Barta and Temple with polynomials for a linear-plus-quadratic potential in a disc

(a) A particle in the unit disc, with ψ = 0 on the boundary, has H = −∇² + V with V = 12r + 12r² (ħ²/2m = 1). E₀ is its lowest energy with angular momentum ℓ = 1. Enclose E₀.
(b) As in (a), with V = 20r + 12r².

Bounds are rounded outwards (lower ones down, upper ones up), the second level without V is rounded down, and energy variances are rounded up. Gaps and percentages come from the rounded numbers as printed.

(a) Writing ψ = re^(iθ)f(r) makes f a radial function in 4 dimensions, with ∇²f = f″ + 3f′/r and weight r³.

If f > 0 inside, Barta's inequality gives E₀ ≥ inf U, where U = Hf/f.

For f = (1 − r)(1 − 3r/5) = 1 − 8r/5 + 3r²/5, Hf = 24/(5r) − 24/5 + 12r − 36r²/5 − 12r³ + 36r⁴/5, and
  r(5 − 3r)(U − 89/4) = 24 − 445r/4 + 507r²/4 + 24r³ − 36r⁴ = (r − 1/2)²[(1 − r)(48 + 36r) + 95/52] + (961/13)(r − 49/124)² ≥ 0
so E₀ ≥ 89/4 = 22.25.

Without V the second level of this sector is j² > 49, with j the second zero of the Bessel function of order 1. As
  V = 12r + 12r² ≥ 0
H's second level is E₁ ≥ 49 = ρ. If E₁ ≥ ρ, then (H − E₀)(H − ρ) ≥ 0, so a state of mean energy η < ρ and variance σ² gives Temple's bounds η − σ²/(ρ − η) ≤ E₀ ≤ η.

For f = 1 − r − r²/2 + r³/2, (H − 25)f = 3/r − 21 + 59r/2 + 25r²/2 − 61r³/2 + 6r⁵. Averaging over the normalized measure, ⟨rⁿ⟩ = 4/(n + 4). Then
  ‖f‖² = ⟨1 − 2r + 2r³ − 3r⁴/4 − r⁵/2 + r⁶/4⟩ = 1 − 8/5 + 8/7 − 3/8 − 2/9 + 1/10 = 23/504
  (f, (H − 25)f) = ⟨3/r − 24 + 49r − 5r² − 273r³/4 + 39r⁴ + 55r⁵/2 − 85r⁶/4 − 3r⁷ + 3r⁸⟩ = 4 − 24 + 196/5 − 10/3 − 39 + 39/2 + 110/9 − 17/2 − 12/11 + 1 = −1/495
  ‖(H − 25)f‖² = ⟨9/r² − 126/r + 618 − 1164r + 649r²/4 + 4037r³/2 − 6429r⁴/4 − 2029r⁵/2 + 5137r⁶/4 + 150r⁷ − 366r⁸ + 36r¹⁰⟩ = 18 − 168 + 618 − 4656/5 + 649/6 + 8074/7 − 6429/8 − 4058/9 + 5137/10 + 600/11 − 122 + 72/7 = 2287/5544
so η = 25 + (−1/495)/(23/504) = 31569/1265 and σ² = (2287/5544)/(23/504) − (56/1265)² < 9.04. Thus E₀ ≥ 31569/1265 − 9.04/(49 − 31569/1265) > 24.57.

So 24.57 ≤ E₀ ≤ 24.96, a gap of 2.6% of the kinetic energy (15.2). Numerically (uncertified) E₀ ≈ 24.810. On the same scale the lower bounds 22.25 and 24.57 miss it by 17% and 1.6%, and the upper by 0.99%.

(b) For f = (1 − r)(1 − 3r/5) = 1 − 8r/5 + 3r²/5, Hf = 24/(5r) − 24/5 + 20r − 20r² − 36r³/5 + 36r⁴/5, and
  r(5 − 3r)(U − 51/2) = 24 − 255r/2 + 353r²/2 − 36r⁴ = (r − 1/3)²[(1 − r)(60 + 36r) + 1751/96] + (8281/96)(r − 115/273)² ≥ 0
so E₀ ≥ 51/2 = 25.5.

As
  V = 20r + 12r² ≥ 0
H's second level is E₁ ≥ 49 = ρ.

For f = 1 − r − r²/2 + r³/2, (H − 29)f = 3/r − 25 + 83r/2 + 13r²/2 − 73r³/2 + 4r⁴ + 6r⁵. Averaging over the normalized measure, ⟨rⁿ⟩ = 4/(n + 4). Then
  ‖f‖² = ⟨1 − 2r + 2r³ − 3r⁴/4 − r⁵/2 + r⁶/4⟩ = 1 − 8/5 + 8/7 − 3/8 − 2/9 + 1/10 = 23/504
  (f, (H − 29)f) = ⟨3/r − 28 + 65r − 21r² − 305r³/4 + 58r⁴ + 47r⁵/2 − 105r⁶/4 − r⁷ + 3r⁸⟩ = 4 − 28 + 52 − 14 − 305/7 + 29 + 94/9 − 21/2 − 4/11 + 1 = 13/1386
  ‖(H − 29)f‖² = ⟨9/r² − 150/r + 874 − 2036r + 4713r²/4 + 4777r³/2 − 12605r⁴/4 − 885r⁵/2 + 7529r⁶/4 − 214r⁷ − 422r⁸ + 48r⁹ + 36r¹⁰⟩ = 18 − 200 + 874 − 8144/5 + 1571/2 + 9554/7 − 12605/8 − 590/3 + 7529/10 − 856/11 − 422/3 + 192/13 + 72/7 = 88357/120120
so η = 29 + (13/1386)/(23/504) = 7389/253 and σ² = (88357/120120)/(23/504) − (52/253)² < 16.1. Thus E₀ ≥ 7389/253 − 16.1/(49 − 7389/253) > 28.39.

So 28.39 ≤ E₀ ≤ 29.21, a gap of 5.3% of the kinetic energy (15.5). Numerically (uncertified) E₀ ≈ 28.857. On the same scale the lower bounds 25.50 and 28.39 miss it by 22% and 3.0%, and the upper by 2.3%.